Ising network of six spins with a uniform cavity mode

With Pauli matrices X, Y, Z, and no cut-off on the quanta, whose energy is the unit,
H = h + a†a + gV(a + a†), g = 0.3,
h = 0.5(X₁ + X₂ + X₃ + X₄ + X₅ + X₆) + 0.5(Z₁Z₂ + Z₂Z₃ + Z₂Z₄ + Z₂Z₅ + Z₂Z₆ + Z₃Z₄ + Z₃Z₅ + Z₄Z₅ + Z₄Z₆),
V = Z₁ + Z₂ + Z₃ + Z₄ + Z₅ + Z₆.
Enclose the lowest energy E.

Bounds are rounded outwards (lower ones down, upper ones up). Gaps come from the printed numbers.

h has the lowest level −3.728. With |A|² = A†A, dropping |a + gV|² leaves h − 0.09V² ≥ −4.085, where
V² = 6 + 2(Z₁Z₂ + Z₁Z₃ + Z₁Z₄ + Z₁Z₅ + Z₁Z₆ + Z₂Z₃ + Z₂Z₄ + Z₂Z₅ + Z₂Z₆ + Z₃Z₄ + Z₃Z₅ + Z₃Z₆ + Z₄Z₅ + Z₄Z₆ + Z₅Z₆).
The bound ignores the commutators
C = [h, V] = −i(Y₁ + Y₂ + Y₃ + Y₄ + Y₅ + Y₆),
D = [V, C] = −2(X₁ + X₂ + X₃ + X₄ + X₅ + X₆),
C†C = 6 + 2(Y₁Y₂ + Y₁Y₃ + Y₁Y₄ + Y₁Y₅ + Y₁Y₆ + Y₂Y₃ + Y₂Y₄ + Y₂Y₅ + Y₂Y₆ + Y₃Y₄ + Y₃Y₅ + Y₃Y₆ + Y₄Y₅ + Y₄Y₆ + Y₅Y₆).

Eigenstates have ⟨[H, Va]⟩ = ⟨(C − V)a − gV²⟩ = 0. Adding cg times this and its adjoint turns the square into |a + g(1 − c)V − gcC|², and leaves h − g²[(1 + c²)V² − c(1 − c)D + c²C†C]. Its lowest level, a lower bound on E for any c, is at least −4.019 at c = 0.1, −4.001 at 0.15, −3.994 at 0.2, −3.997 at 0.25 and −4.010 at 0.3 (near the best of eleven values tried, 10 ms in all). For c = 0.2 the operator is
h − 0.0936V² + 0.0144D − 0.0036C†C = −0.5832 + 0.4712(X₁ + X₂ + X₃ + X₄ + X₅ + X₆) − 0.0072(Y₁Y₂ + Y₁Y₃ + Y₁Y₄ + Y₁Y₅ + Y₁Y₆ + Y₂Y₃ + Y₂Y₄ + Y₂Y₅ + Y₂Y₆ + Y₃Y₄ + Y₃Y₅ + Y₃Y₆ + Y₄Y₅ + Y₄Y₆ + Y₅Y₆) + 0.3128(Z₁Z₂ + Z₂Z₃ + Z₂Z₄ + Z₂Z₅ + Z₂Z₆ + Z₃Z₄ + Z₃Z₅ + Z₄Z₅ + Z₄Z₆) − 0.1872(Z₁Z₃ + Z₁Z₄ + Z₁Z₅ + Z₁Z₆ + Z₃Z₆ + Z₅Z₆).

The adiabatic bound works with the coordinate q = (a + a†)/2 instead. The zero-point energy of an oscillator of frequency κ gives a†a ≥ (1 − κ²)q² − (1 − κ)/2, and what is left can be minimized at each q. The lowest level of h + 0.6qV is concave in q, so it lies above its chords, and its slope is at most 3.6 in size. At q = 0, ±0.4, …, ±2.4 it is at least −3.729, −3.949, −4.367, −4.886, −5.505, −6.226, −7.037. With κ = 0.5 the worst piece is −3.531 − 1.045q + 0.75q² − 0.25, at q ≈ 0.697, so E ≥ −4.146. A finer grid gives −4.136 at κ = 0.45, and a coherent state at q = 0.5 gives E ≤ −3.791.

Ritz gives −3.874 with 1 quantum, −3.910 with 2, −3.92187 with 4 and −3.9223423 with 8. From below, E ≥ x if every 64×64 pivot Fₙ = h + n − x − (n + 1)g²VFₙ₊₁⁻¹V is positive, where a completed square shows Fₙ ≥ n/2 for large n. With that and Ritz at 23 quanta, E is in [−3.9223426, −3.9223425] (60 ms). Relative to the shift from h's level (≈ 0.194) the gaps are 84% (square), 37% (commutator) and 110% (adiabatic).

uncertified means | h | V² | D | C†C
lowest level at c = 0 | −3.65 | 4.83 | 9.65 | 7.81
at c = 0.2 | −3.65 | 4.84 | 9.33 | 7.87
Ritz state, with ⟨a†a⟩ ≈ 0.20 | −3.60 | 4.52 | 8.82 | 9.20

As g varies, with the lower bounds on the left:
g | square | commutator (c) | adiabatic (κ) | E | coherent state
0.075 | −3.748 | −3.742 (0.2) | −3.759 (0.94) | [−3.738, −3.737] | −3.728
0.15 | −3.806 | −3.784 (0.2) | −3.838 (0.82) | [−3.768, −3.767] | −3.728
0.225 | −3.913 | −3.861 (0.2) | −3.962 (0.65) | [−3.824, −3.823] | −3.729
0.3 | −4.085 | −3.994 (0.2) | −4.136 (0.45) | [−3.923, −3.922] | −3.791
0.45 | −4.921 | −4.782 (0.15) | −4.954 (0.1) | [−4.594, −4.593] | −4.476
0.6 | −8.859 | −8.839 (0.03) | −9.242 (0) | [−8.758, −8.757] | −8.740